Ground-state phase diagram of the hard-core lattice gas on the triangular lattice

The infinite triangular lattice consists of the integer points (x, y), with metric R² = x² + xy + y². Each site has an occupation n = 0 or 1, and H = Σ V nᵢnⱼ − Σ μ nᵢ, counting each pair once, with couplings labelled by symmetry class. No two particles may form a pair of class 1, 2, 3, 4, 5 or 6.

class | R² | example | pairs per site
1 | 1 | (0,0) to (1,0) | 3
2 | 3 | (0,0) to (1,1) | 3
3 | 4 | (0,0) to (2,0) | 3
4 | 7 | (0,0) to (2,1) | 6
5 | 9 | (0,0) to (3,0) | 3
6 | 12 | (0,0) to (2,2) | 3
7 | 13 | (0,0) to (3,1) | 6
8 | 16 | (−3,0) to (1,0) | 3

Bound the ground-state energy per site, E₀, for all real V₇, V₈ and μ.

With spatial averages θ = ⟨n⟩ and P = ⟨nᵢnⱼ⟩, the energy per site is E = −μθ + 6V₇P₇ + 3V₈P₈. An inequality that holds in every state of a small cluster can be averaged over all the cluster's symmetry images. That makes it a linear constraint on these moments in any configuration, periodic or not. Below, a, b, c, … are the values on a cluster's sites, in order, and brackets give the classes of their pairs.

On the 4-site cluster a (1,−1), b (0,0), c (4,0), d (0,1) [ab, ad, bd excluded; ac, cd in class 7; bc in 8], the integer N = a+b−c+d has ⟨N⟩ = 2θ and ⟨N²⟩ = 4θ − 4P₇ − 2P₈, so N(N−1) ≥ 0 gives L₁ = θ − 2P₇ − P₈ ≥ 0.
On the 19-site cluster a (1,−1), b (2,−1), c (3,−1), d (0,0), e (1,0), f (2,0), g (3,0), k (−1,1), l (0,1), m (1,1), o (2,1), p (3,1), r (−1,2), s (0,2), t (1,2), u (2,2), v (−1,3), w (0,3), β (1,3) [156 pairs excluded; au, aw, bv, bβ, cr, cw, dp, dβ, gk, gv, ku, pr in 7; aβ, cv, kp in 8], N = a+b+c+d+e+f+g+k+l+m+o+p+r+s+t+u+v+w+β has ⟨N⟩ = 19θ and ⟨N²⟩ = 19θ + 24P₇ + 6P₈, so (N−1)(N−2) ≥ 0 gives L₂ = 1 − 19θ + 12P₇ + 3P₈ ≥ 0.

These, with the obvious P₇ ≥ 0 and P₈ ≥ 0, enclose a polytope with 4 vertices. As E is linear, its least value at a vertex bounds E₀ from below.

vertex | k with Lₖ = 0 | θ | P₇ | P₈ | E
I | 1 | 0 | 0 | 0 | 0
II | 1, 2 | 1/13 | 1/26 | 0 | (3V₇ − μ)/13
III | 1, 2 | 1/16 | 0 | 1/16 | (3V₈ − μ)/16
IV | 2 | 1/19 | 0 | 0 | −μ/19

Periodic structures realize these:
I: the empty lattice.
II: particles only where 3x − y ≡ 0 mod 13 (13-site √13×√13 cell).
III: particles only at (0,0), with periods (4,0), (0,4) (16-site 4×4 cell).
IV: particles only where 2x − 3y ≡ 0 mod 19 (19-site √19×√19 cell).

As all 4 are realized, the bound is always exact. A realized vertex is a ground state wherever no adjacent vertex (in brackets) is lower:
I: 3V₇ ≥ μ (II), 3V₈ ≥ μ (III), μ ≤ 0 (IV).
II: μ ≥ 3V₇ (I), 13V₈ + μ ≥ 16V₇ (III), 2μ ≥ 19V₇ (IV).
III: μ ≥ 3V₈ (I), 16V₇ ≥ 13V₈ + μ (II), μ ≥ 19V₈ (IV).
IV: μ ≥ 0 (I), 19V₇ ≥ 2μ (II), 19V₈ ≥ μ (III).

The last table starts from the box in which each moment has its own range, and admits the Lₖ by cluster size. It counts the region's vertices and those that a structure realizes. The searches whose results were kept took 0.03 s, with candidate clusters and inequalities already listed.

inequalities | vertices | realized | relative volume
none | 8 | 1 | 47400
up to 4 sites | 4 | 1 | 3950
up to 19 sites | 4 | 4 | 1.00